Band gap of a local-pseudopotential model of virtual-crystal AlSb0.5As0.5 in the zincblende structure

The lattice is face-centred cubic (F4̄3m), with a = 5.89 Å. In conventional axes, a primitive cell has Al at (0, 0, 0), and Sb0.5As0.5 at (1/4, 1/4, 1/4). Reciprocal vectors G = (h, j, l) have integer entries that are all even or all odd, and a position τ has phase G·τ = 2π(hτ₁ + jτ₂ + lτ₃).

In eV, an electron has H = 4.34 |k + G|² + V, where |G|² = h² + j² + l², with no spin–orbit coupling and no cutoff on G. V(G) is the mean of w exp(−iG·τ) over the two atoms' positions τ. The model's form factors w vanish except at these G and their images under symmetry:

G | G² | w of Al | w of Sb0.5As0.5
(1, 1, 1) | 3 | −2.04 | −3.8
(2, 0, 0) | 4 | −1.37 | −2.73
(2, 2, 0) | 8 | 0.57 | 0.07
(3, 1, 1) | 11 | 0.95 | 0.82

The lowest four bands Eₙ(k) are filled. Bound the gap Δ = min E₅(k) − max E₄(k) over the whole zone.

Bounds on V, |k| and the bands are rounded outwards (lower ones down, upper ones up), and scaled squared distances up. Unless stated otherwise, percentages and bounds on Δ come from the printed numbers.

Each species' structure factor gives the Fourier coefficients:

G | count | Σ exp(−iG·τ), Al | Σ exp(−iG·τ), Sb0.5As0.5 | V(G)
(1, 1, 1) | 8 | 1 | i | −1.02 − 1.9i
(2, 0, 0) | 6 | 1 | −1 | 0.68
(2, 2, 0) | 12 | 1 | 1 | 0.32
(3, 1, 1) | 24 | 1 | −i | 0.475 − 0.41i

With their counts, the sizes add up to about 40.2, and subdividing the cell proves V ≥ −16.6. Symmetry and time reversal leave 1/48 of the zone, a polyhedron with corners Γ = (0, 0, 0), L = (1/2, 1/2, 1/2), X = (1, 0, 0), U = (1, 1/4, 1/4), K = (3/4, 3/4, 0) and W = (1, 1/2, 0). There |k| ≤ 1.119, so beyond a cutoff H ≥ d(G) = 4.34(|G| − 1.119)² − 16.6. Once every d exceeds 13, the Ritz matrix minus Σ V|G⟩⟨G|V/(d − 13) over omitted waves (Schur) is a lower matrix, whose levels below 13 eV are lower bounds. Where a coarse search puts the edges, the two matrices give:

waves | next G² | least d | E₄ at Γ | E₅ at X
27 | 11 | 4 | ≤ 8.02, no lower bound | ≤ 10.24, no lower bound
59 | 16 | 19 | [7.45, 7.75] | [9.40, 9.80]
137 | 27 | 56 | [7.658, 7.678] | [9.693, 9.716]
283 | 43 | 112 | [7.669868, 7.669949] | [9.70330, 9.70349]

With 283 waves, the main points of the zone have these levels.

k | levels for V = 0 | lower bands, roughly | E₄ | E₅
Γ | 0, 13.02 (×8) | −3.1, 7.7, 7.7 | [7.66, 7.67] | [10.19, 10.20]
L | 3.26 (×2), 11.94 (×6) | −1.7, 2.4, 6.9 | [6.85, 6.86] | [9.94, 9.95]
X | 4.34 (×2), 8.68 (×4) | −1.1, 2.3, 5.6 | [5.64, 5.65] | [9.70, 9.71]
W | 5.43 (×4), 14.11 (×4) | −1.1, 2.5, 4.9 | [5.13, 5.14] | [12.40, 12.41]
U | 4.88 (×3), 9.22 (×2) | −1.2, 2.5, 4.7 | [5.97, 5.98] | [10.25, 10.26]

In between, H(k) − 4.34|k|² is affine in k. So on a tetrahedron, the top Ritz value in the centre's four valence states is convex, and its corner values bound E₄ from above. For E₅, add to the lower matrix a large multiple of the projector on the centre's four lowest states. That has rank four, so the least eigenvalue μ is still at most E₅. For any point c, μ − 4.34|k − c|² is concave in k, so its least value at the corners bounds the whole cell. With rounded entries, twelve tetrahedra give E₅ ≥ 8.90:

corners (worst 6 cells) | μ there | c | 4.34 × squared distance to c | least difference
(1/2, 1/4, 0), L, U, W | 11.13, 9.02, 9.81, 11.95 | (0.63, 0.44, 0.44) | 1.08, 0.11, 0.91, 1.45 | 8.90
(1/2, 1/4, 0), L, K, W | 11.14, 9.02, 9.88, 11.92 | (0.56, 0.56, 0.38) | 1.06, 0.10, 0.95, 1.49 | 8.92
(1/2, 1/8, 1/8), L, U, (1/2, 1/4, 0) | 10.66, 9.16, 9.90, 11.02 | (0.64, 0.43, 0.43) | 0.90, 0.13, 0.85, 1.03 | 9.03
(1/2, 1/4, 0), X, U, W | 11.16, 9.04, 9.86, 12.23 | X | 1.36, 0, 0.55, 1.09 | 9.04
(3/8, 3/8, 0), L, K, (1/2, 1/4, 0) | 11.49, 9.17, 10.17, 11.17 | (0.55, 0.55, 0.4) | 0.97, 0.07, 1.05, 1.10 | 9.10
(1/2, 1/8, 1/8), X, U, (1/2, 1/4, 0) | 10.64, 9.16, 10.07, 11.05 | X | 1.23, 0, 0.55, 1.36 | 9.16

Conversely, E₄ ≥ 7.669868 at Γ and E₅ ≤ 9.70228 at (15/16, 0, 0), found by the bisection below, so Δ ≤ 2.032412. The slack is the distance to that, as a share of its size. Now bisect the worst cell repeatedly, each half keeping its parent's bound if that is better. Here the corner values and distances aren't rounded.

tetrahedra | max E₄ ≤ | min E₅ ≥ | Δ ≥ | slack | time
3 + 3 | 11.28 | 8.12 | −3.16 | 255% | 0.7 s
12 + 12 | 9.00 | 8.91 | −0.09 | 104% | 3.3 s
50 + 50 | 7.81 | 9.48 | 1.67 | 18% | 14 s
200 + 200 | 7.6722 | 9.6998 | 2.0276 | 0.24% | 60 s
600 + 600 | 7.66995 | 9.70206 | 2.03211 | 0.015% | 160 s

So 2.03211 ≤ Δ ≤ 2.032412 eV in this model. Before rounding, the cutoff's uncertainty in the two levels behind the upper bound makes up nearly all of this interval. Discarding the cells whose bounds rule them out puts the maximum within 0.12 of Γ and the minimum within 0.07 of (15/16, 0, 0), up to symmetry, so the gap is indirect. The direct gap at Γ is at least 10.19381 − 7.669949 = 2.523861.

Measured from E₄ at Γ, band 5 at three of these points depends on the form factors as follows.

w set to 0 at | Γ | L | X
no shell | [2.52, 2.54] | [2.27, 2.29] | [2.03, 2.05]
G² = 3 | [0.00, 0.01] | [−0.31, −0.30] | [−3.64, −3.63]
G² = 4 | [2.53, 2.54] | [1.61, 1.62] | [1.07, 1.08]
G² = 8 | [1.48, 1.50] | [1.80, 1.81] | [1.94, 1.95]
G² = 11 | [0.00, 0.01] | [0.26, 0.27] | [0.57, 0.58]